The lowest band of a two-dimensional electron in a stepped magnetic field

H = −∂²/∂x² + (−i∂/∂y − A(x))² + V(x) acts in the continuum plane. The field B = A′ is 1 for x < 0, 0 for 0 < x < 2 and 1 for x > 2, and A(0) = 0. V is 0.5 for 0 < x < 2, and otherwise 0. Enclose E, the bottom of the spectrum.

Bounds are rounded outwards (lower ones down, upper ones up), and the least values of G and the parabolas' minima are rounded down. Gaps come from the printed numbers.

Here A = x, 0 and x − 2 in turn. For ψ = e^(iky)f(x), the potential for f is (A − k)² + V, with lowest level E(k). The commutator of the two velocities gives H ≥ B + V ≥ 0.5. Keeping some kinetic energy, H ≥ −0.36∂²/∂x² + 0.8B + V, a potential with steps 0.8, 0.5 and 0.8 whose spectrum starts above 0.675.

From above, take f = 8 + 2x − x² on −2 < x < 4, and 0 elsewhere.
x | ∫f² | ∫f′² | ∫Af² | ∫A²f²
−2 to 0 | 272/5 | 104/3 | −464/15 | 2816/105
0 to 2 | 752/5 | 8/3 | 0 | 0
2 to 4 | 272/5 | 104/3 | 464/15 | 2816/105
The best k is ⟨A⟩ = 0, with energy 0.2778 + 0.2069 − 0 + 0.2901 (the last from V), so E ≤ 0.775.

At k = 0, for any continuous F, expanding ∫(f′ + Ff)² ≥ 0 bounds E(k) by the least of G = F′ − F² + A² + V.
x | F | G | least
below −1 | −0.2 + 0.9x | 0.86 + 0.36x + 0.19x² | 0.690
−1 to −0.75 | −0.18 + 0.92x | 0.8876 + 0.3312x + 0.1536x² | 0.710
−0.75 to −0.5 | −0.21 + 0.88x | 0.8359 + 0.3696x + 0.2256x² | 0.685
−0.5 to −0.25 | −0.21 + 0.88x | 0.8359 + 0.3696x + 0.2256x² | 0.707
−0.25 to 0 | −0.22 + 0.84x | 0.7916 + 0.3696x + 0.2944x² | 0.717
0 to 0.25 | −0.22 + 0.24x | 0.6916 + 0.1056x − 0.0576x² | 0.691
0.25 to 0.5 | −0.22 + 0.24x | 0.6916 + 0.1056x − 0.0576x² | 0.714
0.5 to 0.75 | −0.2 + 0.2x | 0.66 + 0.08x − 0.04x² | 0.690
0.75 to 1 | −0.2 + 0.2x | 0.66 + 0.08x − 0.04x² | 0.697
1 to 1.25 | −0.2 + 0.2x | 0.66 + 0.08x − 0.04x² | 0.697
1.25 to 1.5 | −0.2 + 0.2x | 0.66 + 0.08x − 0.04x² | 0.690
1.5 to 1.75 | −0.26 + 0.24x | 0.6724 + 0.1248x − 0.0576x² | 0.714
1.75 to 2 | −0.26 + 0.24x | 0.6724 + 0.1248x − 0.0576x² | 0.691
2 to 2.25 | −1.38 + 0.8x | 2.8956 − 1.792x + 0.36x² | 0.686
2.25 to 2.5 | −1.47 + 0.84x | 2.6791 − 1.5304x + 0.2944x² | 0.693
2.5 to 2.75 | −1.47 + 0.84x | 2.6791 − 1.5304x + 0.2944x² | 0.690
2.75 to 3 | −1.47 + 0.84x | 2.6791 − 1.5304x + 0.2944x² | 0.696
above 3 | −1.65 + 0.9x | 2.1775 − 1.03x + 0.19x² | 0.797
So E(0) ≥ 0.685, against an uncertified estimate of 0.714.

Outside −2.5 ≤ k ≤ 2.5, |A − k| ≥ 2.5 for 0 ≤ x ≤ 2. Any zero of A − k then has 2.5 magnetic lengths of uniform field on each side. Cut out with Neumann ends, that oscillator starts above 0.98|B|, and the potential is higher everywhere else, so E(k) ≥ 0.98. In between, E(k) − k² is a minimum of functions linear in k, so it's concave and lies above its chords. Fine step potentials bound E(k) at each node:
k | E(k) ≥ | parabola below E back to the last node (rounded) | its minimum
−2.5 | 0.999 | – | –
−1.8 | 0.996 | k² + 4.295714k + 5.488286 | 0.874 at −2.15
−1.2 | 0.967 | k² + 2.9517k + 3.0690 | 0.890 at −1.48
−0.5 | 0.806 | k² + 1.4700k + 1.2910 | 0.750 at −0.74
−0.2 | 0.731 | k² + 0.4500k + 0.7810 | 0.730 at −0.23
−0.06 | 0.715 | k² + 0.1457k + 0.7201 | 0.714 at −0.07
0 | 0.714 | k² + 0.0433k + 0.7140 | 0.713 at −0.022
0.06 | 0.715 | k² − 0.0433k + 0.7140 | 0.713 at 0.022
0.2 | 0.731 | k² − 0.1457k + 0.7201 | 0.714 at 0.07
0.5 | 0.806 | k² − 0.4500k + 0.7810 | 0.730 at 0.23
1.2 | 0.967 | k² − 1.4700k + 1.2910 | 0.750 at 0.74
1.8 | 0.996 | k² − 2.9517k + 3.0690 | 0.890 at 1.48
2.5 | 0.999 | k² − 4.295714k + 5.488286 | 0.874 at 2.15
The weakest stretch, −0.06 to 0, gives E ≥ 0.713.

Finite elements at k = 0 give E ≤ 0.714330. Adding nodes where the bound is weakest, with each E(k) bounded to five places:
nodes | weakest k | lower | gap/max abs(B) | seconds
2 | 0.00 | −5.3 | 6.0 | 0.8
4 | 1.19 | −0.8 | 1.5 | 1
7 | −1.84 | 0.56 | 0.15 | 2
11 | −0.06 | 0.7110 | 0.0033 | 3
15 | −0.01 | 0.714266 | 6.4e-5 | 4
With 15 nodes, the parabolas stay above the unrounded upper bound outside [−0.02, 0.02], so any minimizing k lies there.

At k = 0, ⟨x⟩ ≈ 1.00, ⟨(A − k)²⟩ ≈ 0.169 and E″ ≈ 0.87, and the regions hold 0.1944, 0.6112 and 0.1944 of the state (uncertified). The band dips at least 0.285 below the bulk Landau level 1.